A wire network of four cells at flux 1/8 per square

· · · 1 ·
2 · · 3 ·
2 4 · 3 ·
3 3 3 3 3
· 3 3 · ·

Equal digits mark the unit squares of one cell, and thin wires follow the cells' outlines. With f = 1/8 flux quanta per square, bound the lowest eigenvalue λ of (−i d/ds − a)², where a is the vector potential along a wire and junctions are Kirchhoff. In a superconductor, λ sets the Little–Parks shift of Tc.

Bounds are rounded outwards (lower ones down, upper ones up). Percentages come from the printed bounds.

From the picture's lower left corner, the junctions are at A(3, 4), B(4, 4), C(1, 3), D(0, 2), E(1, 2), F(2, 2). A ring of length P whose flux is δ from an integer costs at least (2πδ/P)². Share out each wire's kinetic energy among rings:

cells enclosed | wires | P | flux | level | share | share×level ≥
1 | AB AB′ | 4 | 1/8 | π²/256 | 1/3 | 0.0128
2 | CD CE DE | 6 | 1/4 | π²/144 | 1/6 | 0.0114
2, 4 | CD CF DE EF | 8 | 3/8 | 9π²/1024 | 1/6 | 0.0144
1, 2, 3 | AB′ AF BD CD CE EF | 24 | 3/2 | π²/576 | 1/6 | 0.0028
1, 3, 4 | AB′ AF BD CE CF DE | 22 | 11/8 | 9π²/7744 | 1/3 | 0.0038
2, 3, 4 | AB AF BD CD CF | 22 | 3/2 | π²/484 | 1/2 | 0.0101

No wire's shares may exceed 1 in all, and each wire collects share×level from every ring through it. The phase θ is for later.

wire | cells beside it | ℓ | θ = 2πf∫x dy | share used | cost per probability
AB | 1, 3 | 1 | 0 | 5/6 | 0.0128 + 0.0101 = 0.0229
AB′ | 1 | 3 | −π/4 | 5/6 | 0.0128 + 0.0028 + 0.0038 = 0.0194
AF | 3 | 3 | −3π/2 | 1 | 0.0028 + 0.0038 + 0.0101 = 0.0167
BD | 3 | 12 | −15π/4 | 1 | 0.0028 + 0.0038 + 0.0101 = 0.0167
CD | 2 | 4 | π/4 | 1 | 0.0114 + 0.0144 + 0.0028 + 0.0101 = 0.0387
CE | 2, 4 | 1 | −π/4 | 2/3 | 0.0114 + 0.0028 + 0.0038 = 0.0180
CF | 4 | 2 | −π/2 | 1 | 0.0144 + 0.0038 + 0.0101 = 0.0283
DE | 2, 3 | 1 | 0 | 2/3 | 0.0114 + 0.0144 + 0.0038 = 0.0296
EF | 3, 4 | 1 | 0 | 1/3 | 0.0144 + 0.0028 = 0.0172

The cheapest wire bounds the whole, so λ ≥ 0.0167, set by AF and BD. From above, London's trial state has constant modulus. If its phase winds (0, 0, 1, 0) times around the cells, its loop currents 2πj obey Kirchhoff's equations, with lengths as resistances and winding − flux as the source:

4j₁ − j₃ = −1/8
6j₂ − j₃ − j₄ = −1/4
−j₁ − j₂ + 18j₃ − j₄ = 1 − 9/8
−j₂ − j₃ + 4j₄ = −1/8

Thus j ≈ (−0.03486, −0.05205, −0.01443, −0.04787), and Σj×(right side) ≈ 0.02516. Times 4π², over the total length 28, this gives λ ≤ 0.03548. The windings (0, 0, 2, 0) give the next-lowest value, 0.07662.

Solving on each wire gives an exact count. The levels below k² number Σ⌊kℓ/π⌋ plus the negative pivots of the Hermitian matrix with diagonal Σ cot kℓ and off-diagonals −Σexp(iθ)/sin kℓ.

Here every kℓ is below π, so only the pivots count.

k | pivots, A to F | count
0.1604 | 10.0, 1.43, 10.5, 6.09, 8.22, 0.013 | 0
0.1605 | 10.0, 1.43, 10.5, 6.08, 8.21, −0.0012 | 1

The count gives 0.025728 ≤ λ ≤ 0.025761. The rings reach 65% of that upper bound, and London's exceeds it by 38%.

The three methods at this and other fields:

flux f | rings' bound, best shares | λ | London's bound | windings
1/20 | 0.0125 | 0.0223 to 0.0224 | 0.0253 | (0, 0, 0, 0)
1/10 | 0.00530 | 0.0156 to 0.0157 | 0.0195 | (0, 0, 1, 0)
1/8 | 0.0178 | 0.025728 to 0.025761 | 0.0355 | (0, 0, 1, 0)
1/5 | 0.0122 | 0.0359 to 0.0360 | 0.0779 | (0, 0, 2, 0)
3/10 | 0.0127 | 0.0433 to 0.0434 | 0.0934 | (0, 1, 3, 0)
2/5 | 0.0172 | 0.0443 to 0.0444 | 0.120 | (0, 1, 4, 0)
1/2 | 0.0278 | 0.0446 to 0.0447 | 0.185 | (0, 1, 5, 0)